A donor with mass ratio 0.5 in a cavity of radius 1, odd in z: a lower bound from the local energy, built term by term

An electron moves at distance r from a charge 1 fixed at the origin, and at distance ρ from the z axis. Its mass is 0.5 along z and 1 across, so throughout, the z terms of ∇² and of products of gradients are divided by 0.5. A hard wall confines it to r ≤ 1. E is the lowest level with angular momentum 0 about the z axis that is odd in z. In the crystal's effective atomic units
  H = −∇²/2 + V, with V = −1/r.
A large variational calculation gives E ≈ 14.1567 (computed). The task is to prove a lower bound without a basis set.

The configurations are 0 ≤ ρ ≤ r ≤ 1. The lowest state is unique and has no nodes beyond those that its symmetry forces, so it is χ times a function of r and ρ, where χ = z. As ∇²χ = 0, ∇²(χf) = χΔf, where Δf = ∇²f + 2∇χ·∇f/χ. Then
  |∇r|² = 2 − ρ²/r², |∇ρ|² = 1, ∇r·∇ρ = ρ/r, Δr = 6/r + ρ²/r³, Δρ = 1/ρ.

The local energy of φ = χ exp(−S) is
  W = Hφ/φ = V + ΔS/2 − |∇S|²/2.
For any state ψ of this form, integration by parts gives ⟨ψ|H − W|ψ⟩ = ∫|∇ψ − ψ∇φ/φ|²/2 ≥ 0, so E ≥ inf W (Barta's inequality). Here S must be finite inside the region. It may have cusps, but no kink across a surface, which would add a delta function to W. W is concave in the coefficients of S, so optimizing them is a convex problem with one constraint for each configuration, and only a few constraints are active. Adding a multiple of f to S changes W at the rate Δf/2 − ∇S·∇f. It can raise the best bound by at most its coefficient times the sum of these rates, weighted by the active constraints' Lagrange multipliers. Limits are for ε → 0⁺. Where W diverges, the constraint is that its leading coefficient is not negative, and the rates are those of that coefficient. The rates use the printed coefficients. Multipliers and optimized values are only computed. The multipliers add up to 1, apart from those where W diverges, and negligible ones are left out. “Proved” means that W ≥ the bound, with its denominators cleared, was verified rigorously for all configurations by Bernstein subdivision. Proved bounds are rounded down, and the gaps and their percentages come from the bounds and E as printed.

Start with S = αr + β ln(1 − r²), for which
  W = (3α − 1)/r + αρ²/(2r³) − 8β/(1 − r²) − 4βr²/(1 − r²)² + 2βρ²/(1 − r²)² − (α − 2βr/(1 − r²))² + ρ²(α − 2βr/(1 − r²))²/(2r²).
With β = −1 and α = 1, E ≥ 10.9 is proved, which leaves a gap of 3.3 to the computed E.
At the optimum, the active constraints are:
  (1) r = 0.56, ρ = 0 (along the axis): multiplier 1
  (2) r = 1 − ε, ρ = 0 (at the wall, along the axis): ε²W → −β² − β, multiplier 5.5
Constraint (1) lies on ρ = 0, where
  W = (3α − 1)/r − 8β/(1 − r²) − 4βr²/(1 − r²)² − (α − 2βr/(1 − r²))².

Each new term comes from a scan of simple ones, with constants sized from the variational wave function. Every candidate in turn is added, with all the coefficients roughly optimized, and one is picked by how much of the gap it closes, with a penalty for a long Δf. The other candidates shown are sampled afterwards, favouring those that gain, but leaving out any that beat it or nearly tie. Pairs of the candidates shown are tried too, though some may be skipped. A pair is kept only if it looks clearly better than those tried that include the term picked and have no tiny coefficient. The search also tries dropping a term that it added earlier, or changing any constant in it. These tries are reported only when they are adopted.

Round 1. About 60 candidates are tried for a term γf, including these:
  f = ln(0.5 + r² − ρ²), Δf = 12/(0.5 + r² − ρ²) − 8r²/(0.5 + r² − ρ²)² + 8ρ²/(0.5 + r² − ρ²)².
  f = ρ²/(2 + r), Δf = 4/(2 + r) − 10ρ²/(r(2 + r)²) − ρ⁴/(r³(2 + r)²) − 2ρ⁴/(r²(2 + r)³) + 4ρ²/(2 + r)³.
  f = ρ²/(r(2 + r)), Δf = 4/(r(2 + r)) − 6ρ²/(r³(2 + r)) − 3ρ⁴/(r⁵(2 + r)) − 6ρ²/(r²(2 + r)²) − 3ρ⁴/(r⁴(2 + r)²) + 4ρ²/(r(2 + r)³) − 2ρ⁴/(r³(2 + r)³).
  f = rρ²/(2 + r), Δf = 4r/(2 + r) + 10ρ²/(r(2 + r)) + ρ⁴/(r³(2 + r)) + ρ⁴/(r²(2 + r)²) − 14ρ²/(2 + r)² + 4rρ²/(2 + r)³ − 2ρ⁴/(r(2 + r)³).
  f = rρ²/(0.2 + r), Δf = 4r/(0.2 + r) + 10ρ²/(r(0.2 + r)) + ρ⁴/(r³(0.2 + r)) + ρ⁴/(r²(0.2 + r)²) − 14ρ²/(0.2 + r)² + 4rρ²/(0.2 + r)³ − 2ρ⁴/(r(0.2 + r)³).
With all the coefficients optimized again:
  f | rates at (1), (2) | weighted sum | best γ | bound
  ln(0.5 + r² − ρ²) | −1.8, 0 | −1.8 | −0.36 | 11.6
  ρ²/(2 + r) | 0.78, 0 | 0.78 | 2.0 | 12.5
  ρ²/(r(2 + r)) | 1.4, 0 | 1.4 | 0.79 | 11.9
  rρ²/(2 + r) | 0.44, 0 | 0.44 | 3.1 | 12.3
  rρ²/(0.2 + r) | 1.5, 0 | 1.5 | 1.1 | 12.6
Keep rρ²/(0.2 + r), so that S = αr + β ln(1 − r²) + γrρ²/(0.2 + r).
With γ = 1.13, β = −1 and α = 1, E ≥ 12.59 is proved, which leaves a gap of 1.6.
At the optimum, the active constraints are:
  (1) r = 0.55, ρ = 0 (along the axis): multiplier 0.77
  (2) r = 0.73, ρ = 0.73 (perpendicular to the axis): multiplier 0.23
  (3) r = 1 − ε, ρ = 0 (at the wall, along the axis): ε²W → −β² − β, multiplier 5.4
Constraint (2) lies on r = ρ, where
  W = (7α − 2)/(2ρ) − 8β/(1 − ρ²) − 2βρ²/(1 − ρ²)² + 15γρ/(2(0.2 + ρ)) − 13γρ²/(2(0.2 + ρ)²) + γρ³/(0.2 + ρ)³ − (α − 2βρ/(1 − ρ²) + 3γρ²/(0.2 + ρ) − γρ³/(0.2 + ρ)²)²/2.

Round 2. About 60 candidates are tried for a term δf, including these:
  f = ρ²/(1 + ρ), Δf = 4/(1 + ρ) − 5ρ/(1 + ρ)² + 2ρ²/(1 + ρ)³.
  f = ρ²/r, Δf = 4/r − 6ρ²/r³ − 3ρ⁴/r⁵.
  f = ρ⁴/(0.2 + r), Δf = 16ρ²/(0.2 + r) − 14ρ⁴/(r(0.2 + r)²) − ρ⁶/(r³(0.2 + r)²) − 2ρ⁶/(r²(0.2 + r)³) + 4ρ⁴/(0.2 + r)³.
  f = ρ⁴/r³, Δf = 16ρ²/r³ − 18ρ⁴/r⁵ − 15ρ⁶/r⁷.
  f = r², Δf = 16.
One more from the sample is left out, because its weighted sum of rates is unreliable.
With all the coefficients optimized again:
  f | rates at (1), (2), (3) | weighted sum | best δ | bound
  ρ²/(1 + ρ) | 2, −3.1, 0 | 0.83 | 0.22 | 12.70
  ρ²/r | 3.6, −9.0, 0 | 0.70 | 0.061 | 12.64
  ρ⁴/(0.2 + r) | 0, −5.9, 0 | −1.4 | −0.096 | 12.72
  ρ⁴/r³ | 0, −17, 0 | −3.9 | −0.028 | 12.72
  r² | 2.3, −0.12, 0 | 1.7 | 0.69 | 13.76
Keep r², so that S = αr + β ln(1 − r²) + γrρ²/(0.2 + r) + δr².
With δ = 0.69, γ = 0.96, β = −1 and α = 0.34, E ≥ 13.74 is proved, which leaves a gap of 0.42.
At the optimum, the active constraints are:
  (1) r = 0.58, ρ = 0 (along the axis): multiplier 0.59
  (2) r = 0.73, ρ = 0.55 (at 49° to the axis): multiplier 0.4
  (3) r = 0.03, ρ = 0 (along the axis): multiplier 0.01
  (4) r = 1 − ε, ρ = 0 (at the wall, along the axis): ε²W → −β² − β, multiplier 3.9

Round 3. About 55 candidates are tried for a term ηf, including these:
  f = r³, Δf = 30r − 3ρ²/r.
  f = ln(0.05 + ρ²), Δf = 80/(1 + 20ρ²)².
  f = ln(0.3 + r²), Δf = 16/(0.3 + r²) − 8r²/(0.3 + r²)² + 4ρ²/(0.3 + r²)².
  f = ρ⁴/(2 + r)⁴, Δf = 16ρ²/(2 + r)⁴ − 56ρ⁴/(r(2 + r)⁵) − 4ρ⁶/(r³(2 + r)⁵) − 20ρ⁶/(r²(2 + r)⁶) + 40ρ⁴/(2 + r)⁶.
One more from the sample is left out, because its weighted sum of rates is unreliable.
With all the coefficients optimized again:
  f | rates at (1), (2), (3), (4) | weighted sum | best η | bound
  r³ | 2.9, −1.1, 0.45, 0 | 1.3 | 0.13 | 13.86
  ln(0.05 + ρ²) | 40, −12, 40, 0 | 19 | 0.00098 | 13.77
  ln(0.3 + r²) | −1.3, −5.1, 26, 0 | −2.5 | −0.066 | 13.83
  ρ⁴/(2 + r)⁴ | 0, −0.011, 0, 0 | −0.0044 | no gain (meaning under about 1% of what is left to gain)
Keep r³, so that S = αr + β ln(1 − r²) + γrρ²/(0.2 + r) + δr² + ηr³.
With η = 0.14, δ = 0.54, γ = 0.93, β = −1 and α = 0.39, E ≥ 13.86 is proved, which leaves a gap of 0.30.
At the optimum, the active constraints are:
  (1) r = 0.75, ρ = 0.45 (at 37° to the axis): multiplier 0.55
  (2) r = 0.36, ρ = 0 (along the axis): multiplier 0.45
  (3) r = 1 − ε, ρ = 0 (at the wall, along the axis): ε²W → −β² − β, multiplier 2.7

Round 4. Try other constants in the term rρ²/(0.2 + r), written as rρ²/(k + r):
  k = 0.03: 14.017
  k = 0.1: 13.942
  k = 0.5: 13.725
  k = 1: 13.599
Keep k = 0.03, so that S = αr + β ln(1 − r²) + γrρ²/(0.03 + r) + δr² + ηr³.
With η = 0.2, δ = 0.486, γ = 0.77, β = −1 and α = 0.387, E ≥ 14.011 is proved, which leaves a gap of 0.15.
At the optimum, the active constraints are:
  (1) r = 0.71, ρ = 0.51 (at 46° to the axis): multiplier 0.5
  (2) r = 0.35, ρ = 0 (along the axis): multiplier 0.4
  (3) r = 0.82, ρ = 0 (along the axis): multiplier 0.1
  (4) r = 1 − ε, ρ = 0 (at the wall, along the axis): ε²W → −β² − β, multiplier 2.5

Round 5. About 50 candidates are tried for a term ζf, including these:
  f = ρ²/(r(0.2 + r)), Δf = 4/(r(0.2 + r)) − 6ρ²/(r³(0.2 + r)) − 3ρ⁴/(r⁵(0.2 + r)) − 6ρ²/(r²(0.2 + r)²) − 3ρ⁴/(r⁴(0.2 + r)²) + 4ρ²/(r(0.2 + r)³) − 2ρ⁴/(r³(0.2 + r)³).
  f = ρ, Δf = 1/ρ.
  f = ρ⁶, Δf = 36ρ⁴.
  f = ρ²/(0.1 + ρ²), Δf = 4/(0.1 + ρ²) − 12ρ²/(0.1 + ρ²)² + 8ρ⁴/(0.1 + ρ²)³.
With all the coefficients optimized again:
  f | rates at (1), (2), (3), (4) | weighted sum | best ζ | bound
  ρ²/(r(0.2 + r)) | −0.64, 10, 2.4, 0 | 3.9 | 0.013 | 14.045
  ρ | −2.8, +∞, +∞, +∞ | +∞ | 0.027 | 14.047
  ρ⁶ | 0.43, 0, 0, 0 | 0.22 | 0.018 | 14.020
  ρ²/(0.1 + ρ²) | −3.7, 20, 20, 0 | 8.2 | 0.012 | 14.063
Keep ρ²/(0.1 + ρ²), so that S = αr + β ln(1 − r²) + γrρ²/(0.03 + r) + δr² + ηr³ + ζρ²/(0.1 + ρ²).
With ζ = 0.012, η = 0.25, δ = 0.424, γ = 0.76, β = −1 and α = 0.394, E ≥ 14.061 is proved, which leaves a gap of 0.096.
At the optimum, the active constraints are:
  (1) r = 0.68, ρ = 0.47 (at 44° to the axis): multiplier 0.57
  (2) r = 0.41, ρ = 0.19 (at 28° to the axis): multiplier 0.27
  (3) r = 0.26, ρ = 0 (along the axis): multiplier 0.09
  (4) r = 0.88, ρ = 0.23 (at 15° to the axis): multiplier 0.07
  (5) r = 1 − ε, ρ = 0 (at the wall, along the axis): ε²W → −β² − β, multiplier 1.4

Round 6. About 50 candidates are tried for a term κf, including these:
  f = ρ⁴/r³.
  f = ρ⁶.
  f = ρ⁴, Δf = 16ρ².
  f = ρ⁶/r⁵, Δf = 36ρ⁴/r⁵ − 30ρ⁶/r⁷ − 35ρ⁸/r⁹.
  f = ρ⁴/(2 + r)³, Δf = 16ρ²/(2 + r)³ − 42ρ⁴/(r(2 + r)⁴) − 3ρ⁶/(r³(2 + r)⁴) − 12ρ⁶/(r²(2 + r)⁵) + 24ρ⁴/(2 + r)⁵.
  f = ρ²/(r(0.2 + r)).
With all the coefficients optimized again:
  f | rates at (1), (2), (3), (4), (5) | weighted sum | best κ | bound
  ρ⁴/r³ | 1.3, 3.0, 0, 0.63, 0 | 1.6 | 0.0026 | 14.066
  ρ⁶ | 0.42, 0.022, 0, 0.039, 0 | 0.25 | 0.028 | 14.069
  ρ⁴ | 0.37, 0.26, 0, 0.28, 0 | 0.30 | 0.017 | 14.068
  ρ⁶/r⁵ | 2.6, 1.6, 0, 0.098, 0 | 1.9 | 0.0011 | 14.065
  ρ⁴/(2 + r)³ | 0.010, 0.017, 0, 0.013, 0 | 0.011 | 0.24 | 14.066
  ρ²/(r(0.2 + r)) | −0.36, 4.2, 17, 2.5, 0 | 2.6 | 0.0097 | 14.081
Keep ρ²/(r(0.2 + r)), so that S = αr + β ln(1 − r²) + γrρ²/(0.03 + r) + δr² + ηr³ + ζρ²/(0.1 + ρ²) + κρ²/(r(0.2 + r)).
With κ = 0.01, ζ = 0.007, η = 0.22, δ = 0.474, γ = 0.734, β = −1 and α = 0.369, E ≥ 14.079 is proved, which leaves a gap of 0.078.
At the optimum, the active constraints are:
  (1) r = 0.38, ρ = 0.17 (at 27° to the axis): multiplier 0.31
  (2) r = 0.79, ρ = 0.26 (at 19° to the axis): multiplier 0.29
  (3) r = 0.63, ρ = 0.63 (perpendicular to the axis): multiplier 0.24
  (4) r = 0.64, ρ = 0.41 (at 40° to the axis): multiplier 0.14
  (5) r = 0.27, ρ = 0 (along the axis): multiplier 0.02
  (6) r = 1 − ε, ρ = 0 (at the wall, along the axis): ε²W → −β² − β, multiplier 2.3

Round 7. About 45 candidates are tried for a term νf, including these:
  f = ρ⁴.
  f = ρ³/r², Δf = 9ρ/r² − 12ρ³/r⁴ − 8ρ⁵/r⁶.
  f = ρ³/(0.5 + r)², Δf = 9ρ/(0.5 + r)² − 24ρ³/(r(0.5 + r)³) − 2ρ⁵/(r³(0.5 + r)³) − 6ρ⁵/(r²(0.5 + r)⁴) + 12ρ³/(0.5 + r)⁴.
  f = ρ²/r.
  f = rρ², Δf = 4r + 10ρ²/r + ρ⁴/r³.
  f = rρ²/(2 + r).
  f = ρ²/(2 + r)², Δf = 4/(2 + r)² − 20ρ²/(r(2 + r)³) − 2ρ⁴/(r³(2 + r)³) − 6ρ⁴/(r²(2 + r)⁴) + 12ρ²/(2 + r)⁴.
With all the coefficients optimized again:
  f | rates at (1), (2), (3), (4), (5), (6) | weighted sum | best ν | bound
  ρ⁴ | 0.211, 0.381, −1.05, 0.577, 0, 0 | 0.0047 | no gain
  ρ³/r² | 3.7, 1.6, −13, 0.99, 0, 0 | −1.4 | −0.0092 | 14.085
  ρ³/(0.5 + r)² | 0.73, 0.52, −3.4, 0.17, 0, 0 | −0.42 | −0.053 | 14.090
  ρ²/r | 3.2, 1.8, −8.2, −0.38, 7.4, 0 | −0.36 | −0.064 | 14.094
  rρ² | 0.92, 0.34, −0.31, 0.21, 0.54, 0 | 0.35 | 0.095 | 14.105
  rρ²/(2 + r) | 0.36, 0.14, −0.32, 0.014, 0.24, 0 | 0.082 | 0.34 | 14.102
  ρ²/(2 + r)² | 0.25, 0.14, −0.65, −0.067, 0.39, 0 | −0.039 | −0.83 | 14.100
Keep rρ², so that S = αr + β ln(1 − r²) + γrρ²/(0.03 + r) + δr² + ηr³ + ζρ²/(0.1 + ρ²) + κρ²/(r(0.2 + r)) + νrρ².
With ν = 0.09, κ = 0.021, ζ = 0.005, η = 0.24, δ = 0.43, γ = 0.674, β = −1 and α = 0.4, E ≥ 14.103 is proved, which leaves a gap of 0.054.

In all, S = 0.4r − ln(1 − r²) + 0.674rρ²/(0.03 + r) + 0.43r² + 0.24r³ + 0.005ρ²/(0.1 + ρ²) + 0.021ρ²/(r(0.2 + r)) + 0.09rρ²
gives E ≥ 14.103. The gap is 1.6% of the first one. Optimized, all the terms give 14.105, and leaving out one that was added earlier would give:
  without rρ²/(0.03 + r): 13.73
  without r²: 14.002
  without r³: 13.85
  without ρ²/(0.1 + ρ²): 14.084
  without ρ²/(r(0.2 + r)): 14.063